Three-index conditions on a few orbitals: triplet CoP, (12e, 9o)

The bond length is set to 1.99 Å. H is the Coulomb Hamiltonian of 12 electrons in the 9 natural orbitals of a ³B₁ CASSCF/cc-pVTZ solution, with 15 inner orbitals (9 a₁, 3 b₁, 3 b₂) kept full. This finite model is defined by its integrals in double precision, and its lower bounds say nothing about the continuum.

Orbitals (C2v labels; main atomic weights):
1 (a₂): Co 3dδ
2 (a₁): σ; P 3p 59%, Co 4s 37%
3 (b₁): π; P 3p 57%, Co 3d 41%
4 (a₁): σ; Co 3d 85%, P 3p 12%
5 (b₂): π; Co 3d 66%, P 3p 33%
6 (b₁): π*; Co 3d 59%, P 3p 39%
7 (a₁): Co 3dδ
8 (b₂): π*; P 3p 61%, Co 3d 34%
9 (a₁): σ*; Co 4s 56%, P 3p 26%

The determinant Φ with occupations |222221100⟩ and unpaired spins up lies at −1721.9038 hartree. E is H's lowest triplet eigenvalue, in millihartree (mEh) from there, and −E will be called the correlation energy. On which orbitals must T1 and T2′ be imposed to mend the DQG lower bound?

Energy bounds are rounded outwards (lower ones down, upper ones up). The gaps and percentages that follow come from the printed numbers.

⟨H⟩ is linear in the one- and two-electron density matrices (the moments), so its minimum under conditions that every state obeys is a lower bound, here certified in interval arithmetic. The minimizing moments are called the optimum. With annihilators a, occupations n = a†a and their total N, ⟨B†B⟩ ≥ 0 for any linear combination B of monomials aa (D), a†a† (Q) or a†a (G). For aaa (T1) or a†aa (T2), the three-electron terms cancel in ⟨B†B + BB†⟩ ≥ 0. T2′ is ⟨B†B + CC†⟩ ≥ 0, where C is of type a†aa and B adds single annihilators to it. With S_z = S = 1, the sum rules are ⟨X(N↑ − 7)⟩ = ⟨X(N↓ − 5)⟩ = ⟨XS₊⟩ = 0 for X = 1 or a†a.

Full CI (858 ³B₁ functions) gives a state Ψ with the leading weights |222221100⟩ 0.703, |222201120⟩ 0.072, |222211110⟩ 0.064, |221212110⟩ 0.036, |221122101⟩ 0.022, |222111111⟩ 0.022 and occupations 1.988, 1.965, 1.897, 1.894, 1.663, 1.096, 1.012, 0.347, 0.139. Another triplet lies only about 5.8 mEh higher, so an optimum may resemble a mixture of states more than Ψ. Ψ proves E ≤ −218.72 and is numerically exact, so a lower bound's gap to that is its own slack. DQG gives E ≥ −258.3 in 1.2 s, a gap of 39.58 mEh, or 18% of the correlation energy.

Restricted to k orbitals, T1 and T2′ are matrices with one row for each operator, or C(2k,3) + 2k C(2k,2) + 2k rows. The DQG optimum, with (uncertified) occupations 1.685, 1.906, 1.795, 1.818, 1.691, 1.086, 1.277, 0.566, 0.174, violates them by over 10⁻⁵ on 6 of the 36 pairs, 42 of the 84 triples and 106 of the 126 quadruples of orbitals. An eigenvalue is the least value of a condition's mean square over B with coefficients of norm 1. Each line below adds the conditions on one of the most violated sets to DQG, or on all sets of a size at once, as separate matrices.
orbitals | rows | lowest eigenvalue | E ≥ | DQG gap closed
{5,8} | 32 | −0.027 | −258.1 | 0.5%
{3,6} | 32 | −0.011 | −258.2 | 0.3%
{5,6,8} | 116 | −0.033 | −258.0 | 0.8%
{5,7,8} | 116 | −0.029 | −258.0 | 0.8%
{1,5,8} | 116 | −0.028 | −258.0 | 0.8%
{1,6,7,8} | 288 | −0.057 | −258.0 | 0.8%
{3,5,6,8} | 288 | −0.047 | −257.3 | 2.5%
{5,6,7,8} | 288 | −0.035 | −257.8 | 1.3%
{1,5,6,8} | 288 | −0.034 | −257.9 | 1.0%
all pairs | 1152 | – | −258.0 | 0.8%

Now grow the best of those quadruples, 3, 5 [π] and 6, 8 [π*], by adding each time the orbital that exposes the lowest eigenvalue. The DQG optimum violates T1 on the set. For B = a₈↓a₈↑a₅↓ (braces are anticommutators), {B†, B} = n₅↓n₈↑n₈↓ + (1−n₅↓)(1−n₈↑)(1−n₈↓) = 1 − n₅↓ − n₈↑ − n₈↓ + n₅↓n₈↑ + n₅↓n₈↓ + n₈↑n₈↓ has the mean 0.006 in Ψ, but −0.026 in that optimum.
The DQG optimum violates T2′ on the set. For B = a†₅↑a₆↓a₃↓, {B†, B} = n₃↓(1−n₅↑)n₆↓ + (1−n₃↓)n₅↑(1−n₆↓) = n₅↑ − n₃↓n₅↑ + n₃↓n₆↓ − n₅↑n₆↓ has the mean 0.007 in Ψ, but −0.009 in that optimum. With 288 rows on {3,5,6,8} (1.2 s), E ≥ −257.3: 2.5% of the DQG gap is closed.

Adding orbital 1, 2, 4, 7 or 9 would expose an eigenvalue of −0.0077, −0.0049, −0.0097, −0.013 or −0.016, so 9 [σ*] is next. The previous optimum violates T2′ on the enlarged set. Take B₁ = a†₃↓a₅↓a₃↑, B₂ = n₉↓a₅↑, B₃ = n₉↑a₅↑ and B₄ = a†₉↓a₉↑a₅↓, with {B₁†, B₂} = {B₁†, B₃} = 0.
rounded mean of | Ψ | optimum
{B₁†, B₁} = n₃↑(1−n₃↓)n₅↓ + (1−n₃↑)n₃↓(1−n₅↓) = n₃↓ − n₃↑n₃↓ + n₃↑n₅↓ − n₃↓n₅↓ | 0.06036 | 0.09596
{B₂†, B₂} = n₅↑n₉↓ + (1−n₅↑)n₉↓ | 0.07094 | 0.08764
{B₃†, B₃} = n₅↑n₉↑ + (1−n₅↑)n₉↑ | 0.06821 | 0.08426
{B₄†, B₄} = n₅↓n₉↑(1−n₉↓) + (1−n₅↓)(1−n₉↑)n₉↓ | 0.04176 | 0.00489
{B₁†, B₄} = −[n₅↓ + (1−n₅↓)]a†₃↑a†₉↓a₉↑a₃↓ = −a†₃↑a†₉↓a₉↑a₃↓ | −0.00250 | −0.01050
{B₂†, B₃} = n₅↑n₉↑n₉↓ + (1−n₅↑)n₉↑n₉↓ = n₉↑n₉↓ | 0.02735 | 0.05523
{B₂†, B₄} = a†₅↑a†₉↓a₉↓a†₉↓a₉↑a₅↓ = a†₅↑a†₉↓a₉↑a₅↓ | 0.00179 | 0.00786
{B₃†, B₄} = a†₉↓a₉↑a₅↓a†₅↑a†₉↑a₉↑ = −a†₅↑a†₉↓a₉↑a₅↓ | −0.00179 | −0.00786
For B = B₁ − 2B₂ + 2B₃ + 8B₄, the last column gives ⟨B†B + BB†⟩ = 0.09596 + 4×0.08764 + 4×0.08426 + 64×0.00489 − 16×0.01050 − 8×0.05523 − 32×0.00786 − 32×0.00786 = −0.01636, against 2.91624 in Ψ. With 580 rows on {3,5,6,8,9} (1.3 s), E ≥ −256.8: 3.8% of the DQG gap is closed.

Adding orbital 1, 2, 4 or 7 would expose an eigenvalue of −0.027, −0.015, −0.029 or −0.017, so 4 [σ] is next. The previous optimum violates T1 on the enlarged set. For B = a₉↑a₄↓a₄↑, {B†, B} = n₄↑n₄↓n₉↑ + (1−n₄↑)(1−n₄↓)(1−n₉↑) = 1 − n₄↑ − n₄↓ − n₉↑ + n₄↑n₄↓ + n₄↑n₉↑ + n₄↓n₉↑ has the mean 0.0179 in Ψ, but −0.0015 in that optimum.
The previous optimum violates T2′ on the enlarged set. For B = a†₆↓a₉↑a₄↑, {B†, B} = n₄↑(1−n₆↓)n₉↑ + (1−n₄↑)n₆↓(1−n₉↑) = n₆↓ − n₄↑n₆↓ + n₄↑n₉↑ − n₆↓n₉↑ has the mean 0.021 in Ψ, but −0.007 in that optimum. With 1,024 rows on {3,4,5,6,8,9} (1.9 s), E ≥ −254.2: 10% of the DQG gap is closed.

Adding orbital 1, 2 or 7 would expose an eigenvalue of −0.051, −0.036 or −0.053, so 7 [Co 3dδ] is next. The previous optimum violates T1 on the enlarged set. Take B₁ = a₈↓a₇↓a₆↓, B₂ = a₈↓a₄↓a₃↓ and B₃ = a₆↓a₅↓a₄↓.
rounded mean of | Ψ | optimum
{B₁†, B₁} = n₆↓n₇↓n₈↓ + (1−n₆↓)(1−n₇↓)(1−n₈↓) = 1 − n₆↓ − n₇↓ − n₈↓ + n₆↓n₇↓ + n₆↓n₈↓ + n₇↓n₈↓ | 0.743 | 0.625
{B₂†, B₂} = n₃↓n₄↓n₈↓ + (1−n₃↓)(1−n₄↓)(1−n₈↓) | 0.119 | 0.118
{B₃†, B₃} = n₄↓n₅↓n₆↓ + (1−n₄↓)(1−n₅↓)(1−n₆↓) | 0.041 | 0.057
{B₁†, B₂} = [n₈↓ + (1−n₈↓)]a†₆↓a†₇↓a₄↓a₃↓ = a†₆↓a†₇↓a₄↓a₃↓ | −0.037 | −0.108
{B₁†, B₃} = [n₆↓ + (1−n₆↓)]a†₇↓a†₈↓a₅↓a₄↓ = a†₇↓a†₈↓a₅↓a₄↓ | 0.020 | 0.087
{B₂†, B₃} = −[n₄↓ + (1−n₄↓)]a†₃↓a†₈↓a₆↓a₅↓ = −a†₃↓a†₈↓a₆↓a₅↓ | 0.057 | 0.062
For B = B₁ + 2B₂ − 3B₃, the last column gives ⟨B†B + BB†⟩ = 0.625 + 4×0.118 + 9×0.057 − 4×0.108 − 6×0.087 − 12×0.062 = −0.088, against 0.636 in Ψ.
The previous optimum violates T2′ on the enlarged set. For B = a†₇↓a₉↑a₄↑, {B†, B} = n₄↑(1−n₇↓)n₉↑ + (1−n₄↑)n₇↓(1−n₉↑) = n₇↓ − n₄↑n₇↓ + n₄↑n₉↑ − n₇↓n₉↑ has the mean 0.020 in Ψ, but −0.020 in that optimum. With 1,652 rows on {3,4,5,6,7,8,9} (3.1 s), E ≥ −250.6: 19% of the DQG gap is closed.

Adding orbital 1 or 2 would expose an eigenvalue of −0.11 or −0.040, so 1 [Co 3dδ] is next. With 2,496 rows on {1,3,4,5,6,7,8,9} (7.2 s), E ≥ −238.53: 50% of the DQG gap is closed.

Orbital 2 [σ] comes last. With 3,588 rows on {1,2,3,4,5,6,7,8,9} (17 s), E ≥ −225.27: 83% of the DQG gap is closed, and 6.55 mEh (3.0% of the correlation energy) is left.

So 8 of the 9 orbitals, with 70% of the rows, bring 60% of what all 9 gain.